Valence bonds for a Heisenberg magnet on a graph of five sites and six bonds

Site i has spin sᵢ and spin vector Sᵢ (ħ = 1). Enclose the lowest level E₀ of total spin 1/2, for
  (a) H = S₁·S₂ + 2S₁·S₃ + S₂·S₃ + 2S₂·S₄ + S₃·S₄ + S₄·S₅, with all spins 1/2
  (b) H = 3S₁·S₂ + 3S₁·S₃ + S₂·S₃ + 3S₂·S₄ + 3S₃·S₄ + 2S₄·S₅, with all spins 1/2
  (c) H = S₁·S₂ + S₁·S₃ + 2S₂·S₃ + 2S₂·S₄ + 2S₃·S₄ + 2S₄·S₅, with all spins 1/2

Bounds, including those on percentages, are rounded outwards (lower ones down, upper ones up). Percentages come from the rounded numbers as printed.

(a) Let (i j) be the singlet ↑ᵢ↓ⱼ − ↓ᵢ↑ⱼ, and let the unpaired spin point up. A basis is a = (1 2)(3 4), b = (2 3)(4 5), c = (1 2)(4 5), d = (1 4)(2 3), e = (2 5)(3 4). The operator Tᵢⱼ = ½ − 2Sᵢ·Sⱼ is 1 minus the swap, and crossed bonds reduce by (1 3)(2 4) = (1 2)(3 4) + (1 4)(2 3) and (1 3)↑₂ = (1 2)↑₃ + (2 3)↑₁. It turns a, b, c, d, e into
  T₁₂: 2a, −c, 2c, −a, −a
  T₁₃: a + d, b + c, b + c, a + d, −a − b − c − d
  T₂₃: −d, 2b, −b, 2d, −b
  T₂₄: a + d, b + e, −a − b − d − e, a + d, b + e
  T₃₄: 2a, −e, −a, −a, 2e
  T₄₅: −c, 2b, 2c, −b, −b
Here H = 2 + K/2 with K = −T₁₂ − 2T₁₃ − T₂₃ − 2T₂₄ − T₃₄ − T₄₅, and
  Ka = −8a + c − 3d
  Kb = −8b − c − e
  Kc = 3a + b − 6c + 2d + 2e
  Kd = −2a + b − 6d
  Ke = 3a + 2b + 2c + 2d − 4e

The characteristic polynomial is x⁵ + 32x⁴ + 394x³ + 2328x² + 6573x + 7056 = (x + 3)(x + 7)²(x² + 15x + 48). The lowest root is −15/2 − √33/2 ≈ −10.3723. Hence E₀ = −7/4 − √33/4 ≈ −3.1861. The best single pairing, (1 3)(2 4), has −3, so resonance supplies about 5.8% of E₀.

(b) Here H = 15/4 + K/2 with K = −3T₁₂ − 3T₁₃ − T₂₃ − 3T₂₄ − 3T₃₄ − 2T₄₅, and
  Ka = −18a + 2c − 5d
  Kb = −12b
  Kc = 6a + b − 13c + 3d + 3e
  Kd = 2b − 8d
  Ke = 6a + 3b + 3c + 3d − 9e

The characteristic polynomial is x⁵ + 60x⁴ + 1388x³ + 15480x² + 83232x + 172800 = (x + 8)(x + 12)(x³ + 40x² + 492x + 1800). At x = −19.52 − u, x³ + 40x² + 492x + 1800 is −(u³ + 18.56u² + 73.4912u + 0.337…), which has no zero for u ≥ 0, and at x = −19.51 it has the other sign, about 0.40. The factor x + 12 vanishes at −12 and x + 8 vanishes at −8. So the lowest root lies between −19.52 and −19.51. Hence −6.01 ≤ E₀ ≤ −6.005. The best single pairing, (1 3)(2 4), has −9/2, so resonance supplies between 25% and 26% of E₀.

(c) Here H = 5/2 + K/2 with K = −T₁₂ − T₁₃ − 2T₂₃ − 2T₂₄ − 2T₃₄ − 2T₄₅, and
  Ka = −9a + 2c − d
  Kb = −11b
  Kc = 4a + 3b − 7c + 2d + 2e
  Kd = 2b − 7d
  Ke = 2a + 3b + c + d − 6e

The characteristic polynomial is x⁵ + 40x⁴ + 622x³ + 4680x² + 16945x + 23408 = (x + 7)(x + 11)(x³ + 22x² + 149x + 304). At x = −11 − u, x³ + 22x² + 149x + 304 is −(u³ + 11u² + 28u + 4). The factor x + 11 vanishes at −11 and x + 7 vanishes at −7. The lowest root is −11. Hence E₀ = −3. The best single pairing, (2 3)(4 5), has −3, and is exact.